The form factor and mean inverse radius of a quark pair in the Cornell potential, for l = 3

One particle moves in the 3D continuum with H = −½∇² + V, where V = −3/(2r) + r. Its lowest state with angular momentum l = 3 is ψ, with energy E₀. Enclose the form factor F = ⟨sin(qr)/(qr)⟩ at q = 1/2 and the mean inverse radius ⟨1/r⟩, using trial functions that are r³ exp(−κr) times a polynomial of n terms. Bounds are rounded outwards. Widths are taken from the printed bounds; other table entries, intermediate steps and diagnostics use unrounded values.

The bound τ is rounded up, except where it multiplies another number. The table's energies E are rounded up too.

As r is convex in 1/r, it lies above its tangent at r = 8/3, 16/3 − 64/(9r). So V ≥ 16/3 − 155/(18r), and the second l = 3 level is at least β = 16/3 − (155/18)²/50 = 2495/648 ≈ 3.850.

Take the radial trial function φ = g = r³ exp(−7r/4). Averages over the density g²r² are [rᵏ] = (k + 8)!/(40320×(7/2)ᵏ). Hφ = hg, with h = 11/(2r) − 49/32 + r. So E = [h] = 77/32 − 49/32 + 18/7 = 193/56 ≈ 3.4464, and [h²] = 847/128 − 3773/512 + 13665/1024 − 63/8 + 360/49 = 605359/50176 ≈ 12.0647, which before rounding leaves the variance σ² ≈ 0.18684. By Temple and Eckart, φ's angle to ψ has tan θ ≤ τ = σ/(β − E) = 0.43225/0.40388 ≈ 1.0703.

Expanding ⟨ψ|A|φ⟩ about either state shows that their means differ by at most τ(Δ + Δ_ψ), where Δ and Δ_ψ are the standard deviations of A in φ and ψ. For A = sin(r/2)/(r/2), φ has ⟨A⟩ ≈ 0.7317 and ⟨A²⟩ ≈ 0.55997, so Δ = 0.1568. The gap limits ψ's spread: Aψ's excited part has the energy ½⟨A′²⟩, so Δ_ψ² ≤ ⟨A′²⟩/(2(β − E)) ≤ 0.2782², as |A′| ≤ 1/4. So ⟨A⟩ ≤ 0.7317 + 1.070×(0.1568 + 0.2782) ≈ 1.198, and likewise ⟨A⟩ ≥ 0.266. Trivially, also ⟨A⟩ ≤ 1.

For A = 1/r, φ has ⟨A⟩ = 7/16 = 0.4375 and ⟨A²⟩ = 7/32, so Δ = 0.1654. For l = 3, the kinetic energy T obeys T/2 − 3/(2r) ≥ −9/64, so T ≤ 2(H + 9/64), and Hardy's 1/r² ≤ 8T/49 gives Δ_ψ² ≤ 1.171 − ⟨A⟩² ≤ 1.080², with the lower bound found next. So ⟨A⟩ ≤ 0.4375 + 1.070×(0.1654 + 1.080) ≈ 1.771. From below, A ≥ 0 is enough (Weinhold): ⟨A⟩ ≥ ⟨ψ|A|φ⟩²/0.4375 ≥ (0.4375 − 1.070×0.1654)²/(0.4375(1 + τ²)) ≈ 0.07231.

Each row takes the round κ with the least τ, in a range set by a numerical estimate of ⟨r⟩, with round coefficients up to n = 2 and Ritz vectors beyond, all evaluated in exact rationals. The times leave out the search:
n | κ | ms | E | σ | τ | F in φ | in ψ | ⟨1/r⟩ in φ | in ψ
1 | 7/4 | 0.3 | 3.44643 | 0.432 | 1.08 | 0.7317 | [0.26, 1.00] | 0.4375 | [0.07, 1.78]
2 | 9/4 | 0.5 | 3.39507 | 0.196 | 0.430 | 0.7495 | [0.579, 0.920] | 0.4404 | [0.275, 0.948]
3 | 8/3 | 1 | 3.38411 | 0.101 | 0.217 | 0.7507 | [0.667, 0.834] | 0.4354 | [0.362, 0.684]
4 | 3 | 1 | 3.38202 | 0.0503 | 0.108 | 0.7528 | [0.712, 0.794] | 0.4360 | [0.403, 0.557]
6 | 7/3 | 2 | 3.38120 | 0.0123 | 0.0262 | 0.7542 | [0.744, 0.765] | 0.4364 | [0.429, 0.466]
8 | 7/2 | 5 | 3.38117 | 0.00165 | 0.00351 | 0.7543 | [0.7529, 0.7557] | 0.4364 | [0.4354, 0.4403]
12 | 3 | 6 | 3.38117 | 4.60×10⁻⁵ | 9.81×10⁻⁵ | 0.754298 | [0.754260, 0.754335] | 0.43640 | [0.43636, 0.43651]

The last intervals are 0.0099% and 0.034% of their middles wide. Finite differences (uncertified) give F = 0.7543 and ⟨1/r⟩ = 0.4364, and the rest of the spectrum from 4.48, so β keeps 43% of the gap. The worked φ's true tan θ is 0.18, against 1.1. For F, the true Δ_ψ is 0.116, against the last row's bound of 0.259.